Four estimates tested against bounds for a lattice exciton on a sawtooth ring of three triangles

The bonds ⟨ij⟩ are 1–2, 1–3, 1–5, 1–6, 2–3, 3–4, 3–5, 4–5, 5–6. An electron hops with amplitude −t and a hole with −t′. They have energy U on the same site and V on bonded sites. On which side of the lowest eigenvalue E₀ do the usual estimates from three moments of a state φ fall?
  (a) t = 2 on 1–3, 1–5, 3–5 and 3 elsewhere; t′ = 2 on 1–3, 1–5, 3–5 and 3 elsewhere; U = −8; V = −2; φ is spread over all configurations
  (b) t = 1; t′ = 2; U = −3; V = −1; φ is built from a configuration of lowest energy

Bounds are rounded outwards (lower ones down, upper ones up), while estimates and Ritz values are rounded to the nearest. Percentages come from the rounded numbers as printed.

(a) Let ψ depend on the particles' sites, in the order named. No off-diagonal element is positive, so by Perron–Frobenius some ground state is nonnegative and has every symmetry. Up to the site permutations (1 3 5)(2 4 6) and (1 3)(4 6), the amplitudes (with their weights) are ψ₁ on [1,1] (3), ψ₂ on [1,2] (6), ψ₃ on [1,3] (6), ψ₄ on [1,4] (3), ψ₅ on [2,1] (6), ψ₆ on [2,2] (3), ψ₇ on [2,4] (6), ψ₈ on [2,5] (3). The weight w counts the configurations that share an amplitude. H is symmetric for the squared norm Σ wψ², and ⟨H⟩ = Σ wψ(Hψ)/Σ wψ². On the amplitudes, H acts as
  (Hψ)₁ = −8ψ₁ − 6ψ₂ − 8ψ₃ − 6ψ₅
  (Hψ)₂ = −3ψ₁ − 4ψ₂ − 3ψ₃ − 2ψ₄ − 3ψ₆ − 3ψ₇
  (Hψ)₃ = −4ψ₁ − 3ψ₂ − 6ψ₃ − 3ψ₄ − 3ψ₅ − 3ψ₈
  (Hψ)₄ = −4ψ₂ − 6ψ₃ − 6ψ₇
  (Hψ)₅ = −3ψ₁ − 3ψ₃ − 4ψ₅ − 3ψ₆ − 3ψ₇ − 2ψ₈
  (Hψ)₆ = −6ψ₂ − 6ψ₅ − 8ψ₆
  (Hψ)₇ = −3ψ₂ − 3ψ₄ − 3ψ₅ − 3ψ₈
  (Hψ)₈ = −6ψ₃ − 4ψ₅ − 6ψ₇

φ = (1, 1, 1, 1, 1, 1, 1, 1) has Hφ = (−28, −18, −22, −16, −18, −20, −12, −16) and H²φ = (616, 350, 448, 276, 350, 376, 204, 276). Its means of H, H² and H³ are −660/36, 12744/36, −250224/36, so its energy is η = −55/3, with variance σ² = 161/9 and third central moment κ = 5272/27. In the span of φ and Hφ, the Ritz values are η + y ± √(y² + σ²) with y = κ/(2σ²), here −2073/161 ± √(6948496/233289 + 161/9) ≈ −19.780, −5.971, and φ's squared overlap with the lower state is p = [1 + y/√(y² + σ²)]/2 ≈ 0.895.

For any positive ψ, the lowest level is a weighted average of the entry-by-entry ratios Hψ/ψ, as the overlap of ψ with that nonnegative ground state shows. So the least ratio is a lower bound (Barta), while ⟨H⟩ is an upper bound. ψ = (49, 26, 34, 20, 26, 27, 14, 20) gives Hψ = (−976, −516, −676, −392, −516, −528, −276, −392), with ratios of about −19.92, −19.85, −19.88, −19.6, −19.85, −19.56, −19.71, −19.6. The least gives E₀ ≥ −976/49 ≥ −19.9184, and ⟨H⟩ = (−143472 − 80496 − 137904 − 23520 − 80496 − 42768 − 23184 − 23520)/(7203 + 4056 + 6936 + 1200 + 4056 + 2187 + 1176 + 1200) ≤ −19.8243.

Hence −19.9184 ≤ E₀ ≤ −19.8243, a gap of 0.80% of the trial energy's depth below the best unsymmetrized configuration (at −8). Numerically (uncertified) E₀ ≈ −19.8254, so the lower bound has 99% of the slack.

Set against that enclosure, the estimates from φ (with the Ritz values and p unrounded) are
  Weinstein, η − σ: −22.563, below E₀
  Temple, η − σ²/(β − η) with the upper Ritz value for β: −19.780, above E₀
  Davidson, which multiplies the lower Ritz value's gain on η by 2 − p: −19.932, below E₀
  connected moments, η − σ⁴/κ: −19.972, below E₀
Temple's formula has returned the lower Ritz value, an upper bound: it needs a β that is at most the second level.

(b) Now
  (Hψ)₁ = −3ψ₁ − 4ψ₂ − 6ψ₃ − 2ψ₅
  (Hψ)₂ = −2ψ₁ − 2ψ₂ − 2ψ₃ − ψ₄ − ψ₆ − ψ₇
  (Hψ)₃ = −3ψ₁ − 2ψ₂ − 4ψ₃ − 2ψ₄ − ψ₅ − ψ₈
  (Hψ)₄ = −2ψ₂ − 4ψ₃ − 2ψ₇
  (Hψ)₅ = −ψ₁ − ψ₃ − 3ψ₅ − 2ψ₆ − 2ψ₇ − 2ψ₈
  (Hψ)₆ = −2ψ₂ − 4ψ₅ − 3ψ₆
  (Hψ)₇ = −ψ₂ − ψ₄ − 2ψ₅ − 2ψ₈
  (Hψ)₈ = −2ψ₃ − 4ψ₅ − 4ψ₇

φ = (1, 0, 0, 0, 0, 0, 0, 0) has Hφ = (−3, −2, −3, 0, −1, 0, 0, 0) and H²φ = (37, 16, 26, 16, 9, 8, 4, 10). Its means of H, H² and H³ are −9/3, 111/3, −1047/3, so η = −3, with σ² = 28 and κ = −70. The Ritz values are −17/4 ± √(25/16 + 28) ≈ −9.687, 1.187, and p ≈ 0.385.

ψ = (59, 31, 49, 26, 29, 23, 15, 25) gives Hψ = (−653, −342, −541, −288, −321, −247, −165, −274), with ratios of about −11.07, −11.03, −11.04, −11.08, −11.07, −10.74, −11, −10.96. The least gives E₀ ≥ −144/13 ≥ −11.0770, and ⟨H⟩ = (−115581 − 63612 − 159054 − 22464 − 55854 − 17043 − 14850 − 20550)/(10443 + 5766 + 14406 + 2028 + 5046 + 1587 + 1350 + 1875) ≤ −11.0352.

Hence −11.0770 ≤ E₀ ≤ −11.0352, a gap of 0.52% of the trial energy's depth below the best unsymmetrized configuration (at −3). Numerically E₀ ≈ −11.0357, so the lower bound has 99% of the slack.

Set against that enclosure, the estimates from φ (with the Ritz values and p unrounded) are
  Weinstein: −8.292, above E₀
  Temple: −9.687, above E₀
  Davidson: −13.799, below E₀
  connected moments: 8.200, above E₀
Weinstein's interval η ± σ always holds some level, but here not the lowest.